Second-order bounds on the dipole moment μ_z of hydrogen sulfide

Hydrogen sulfide, H₂S, lies in the yz plane, with z pointing from S along the bisector of its two equal bonds. It has S–H = 1.35 Å and ∠HSH = 92°. Ĥ is the Coulomb Hamiltonian of 8 electrons (10 more are frozen) in 6 orbitals: 4a₁² 2b₂² 5a₁² 2b₁² of Hartree–Fock (RHF) in cc-pVDZ, and the 2 virtual combinations closest to the STO-3G space. Its rounded integrals define a finite-basis problem, not the continuum one. Energies are in Eh, with totals counted from E(RHF) = −398.694 Eh. The Fock levels are 4a₁ −0.976 (73% on S), 2b₂ −0.581 (52% on H), 5a₁ −0.495 (79% on S), 2b₁ −0.380 (100% on S), 3b₂ 0.370 (52% on S) and 6a₁ 0.446 (52% on H). Percentages are uncertified weights of orbitals on sets of like atoms and, below, of vectors in excitations i → a of the RHF determinant (only the largest are listed).

ψ is the lowest of 37 ¹A₁ states (in C₂v), and A is the dipole moment μ_z, Σqz over all charges q, about the centre of nuclear charge (in D). Operators are projected on these states. Enclose ⟨A⟩ in ψ with a width quadratic in the error of the trial states φ: the normalized Møller–Plesset wavefunctions through a given order. A sharp floor under the second level may be used. Bounds are rounded outwards. Widths are taken from the printed bounds; other table entries, intermediate steps and diagnostics use unrounded values.

As exceptions, shares of the width and ratios quoted in the text come from the printed numbers. The bound s on the sine of φ's angle to ψ is rounded up.

The one-electron matrix of A has the rounded eigenvalues −4.47, −4.1, −1.74, 0.36, 0.67, 3.14, and the frozen electrons add 5.00. Filling the unrounded ones from either end with 4 pairs gives A₋ = −14.9 ≤ A ≤ A₊ = 9.9. The second ¹A₁ level (63% 5a₁ → 6a₁), rounded down, is β = 0.550. A verified Cholesky factorization of Ĥ − β plus a rank-one term proves that only ψ lies below it (this step needs the whole matrix, and is not timed below). Let E and a be the means in φ, r = (Ĥ − E)φ, σ = ‖r‖ and f = (A − a)φ. By Temple and Eckart, the sine of φ's angle to ψ is at most s = σ/√(σ² + (β − E)²).

For x ⊥ φ, subtracting [Ĥ, |x⟩⟨φ| − |φ⟩⟨x|] from A leaves ⟨A⟩ unchanged since ψ is an eigenstate (the hypervirial theorem). In φ, the mean becomes a′ = a − 2⟨r, x⟩ and the spread ρ = ‖f − Kx‖, where K is Ĥ − E projected off φ. Splitting ψ along and across φ then puts ⟨A⟩ between a′ ∓ 2sρ + s²(A∓ − a′ ∓ 2σ‖x‖), and solving Kx ≈ f removes the term linear in s.

Order 3 has E = −0.0337 and σ = 0.01175, so s = 0.01175/√(0.01175² + 0.5837²) ≈ 0.0202. It has a = 1.2278, ‖f‖ = 3.965 and ⟨r, f⟩ = 0.00322. On f, K has mean 0.73103 and root mean square 0.73389, so the best multiple is x = (0.73103/0.73389²) f = 1.36 f, with ρ = 3.965×√(1 − (0.73103/0.73389)²) ≈ 0.350. With x minimizing ρ among m vectors f, Kf, …:
m | ms | ρ | ‖x‖ | a′ | 2sρ | lower | upper
0 | – | 3.96 | 0 | 1.2278 | 0.160 | 1.06 | 1.40
1 | 0.6 | 0.350 | 5.38 | 1.2191 | 0.0141 | 1.198 | 1.237
2 | 2 | 0.101 | 5.45 | 1.2164 | 0.00406 | 1.205 | 1.225
4 | 4 | 0.0228 | 5.46 | 1.2160 | 0.000917 | 1.208 | 1.221
8 | 5 | 0.000544 | 5.47 | 1.2160 | 2.19×10⁻⁵ | 1.209 | 1.220

At m = 8 the bounds are 1.2160 − 2.19×10⁻⁵ − 0.000405×(16.12 + 0.13) and 1.2160 + 2.19×10⁻⁵ + 0.000405×(8.68 + 0.13). The two terms in ρ are then 0.40% of the width, against 94% at m = 0. The last x is 51% 2b₂ → 3b₂ and 45% 5a₁ → 6a₁, and its largest contributions to a′ − a are −0.0084 (5a₁ → 6a₁), −0.0034 (2b₂ 5a₁ → 3b₂ 6a₁) and −0.0017 (2b₂² 5a₁ → 3b₂² 6a₁).

Diagonalization gives 1.215902, from which these errors are counted. Each row uses the first m within 15% of its best width, and the last column divides its width by 0.0806, the distance from RHF's 1.2965 to the uncertified true 1.2159 (A₋ or A₊ marks a bound no better than that):
φ | dimension | σ | s | error of a | of the last a′ | width at m = 0 | m used | lower | upper | relative width
RHF | 1 | 0.216 | 0.366 | 0.081 | 0.0084 | 9.9 | 2 | −1.6 | 3.1 | 58
order 1 | 18 | 0.0736 | 0.126 | 0.069 | −0.00021 | 2.6 | 4 | 0.93 | 1.38 | 5.6
order 2 | 37 | 0.0287 | 0.0492 | 0.029 | 0.00018 | 0.85 | 4 | 1.173 | 1.241 | 0.84
order 3 | 37 | 0.0117 | 0.0202 | 0.012 | 6.2×10⁻⁵ | 0.34 | 8 | 1.209 | 1.220 | 0.14
order 4 | 37 | 0.00485 | 0.00832 | 0.0048 | 1.5×10⁻⁵ | 0.14 | 8 | 1.2147 | 1.2166 | 0.024
order 6 | 37 | 0.000821 | 0.00141 | 0.00071 | 6.6×10⁻⁷ | 0.023 | 8 | 1.215869 | 1.215921 | 0.00065

From order 1 to order 6, s falls 89-fold, the plain width 110-fold and the corrected one 8700-fold. The RHF value, 1.2964669, is first excluded by order 2, and order 6 proves that correlation in this space lowers ⟨A⟩ by 0.080545 to 0.080598 D. ⟨A⟩ is positive, as order 1 is the first to prove. Of the uncertified shift, −0.0806, changes of occupation (chiefly 4a₁ −0.006, 2b₂ −0.026, 5a₁ −0.018, 3b₂ +0.028 and 6a₁ +0.023) supply −0.0611. The other −0.0195 is off-diagonal, A_pq times the density matrix, with its largest terms from 5a₁–6a₁ (2×2.03×(−0.0140) ≈ −0.057) and 4a₁–5a₁ (2×2.75×0.00757 ≈ 0.042).

Changing S–H from 1.35 Å, with new orbitals, order 6 gives:
S–H | RHF | range | s | m | ρ | a′ | lower | upper
1.20 Å | 1.306 | [−14.1, 9.4] | 0.00068 | 8 | 0.00021 | 1.261459 | 1.261451 | 1.261464
1.60 Å | 1.213 | [−16.2, 11] | 0.0042 | 8 | 0.0010 | 1.03833 | 1.03802 | 1.03852
1.80 Å | 1.108 | [−17.4, 11.9] | 0.0086 | 8 | 0.0021 | 0.8288 | 0.8274 | 0.8297
2.20 Å | 0.903 | [−19.9, 14] | 0.028 | 8 | 0.0057 | 0.368 | 0.352 | 0.379

So ⟨A⟩ falls at each step from 1.20 Å to 2.20 Å.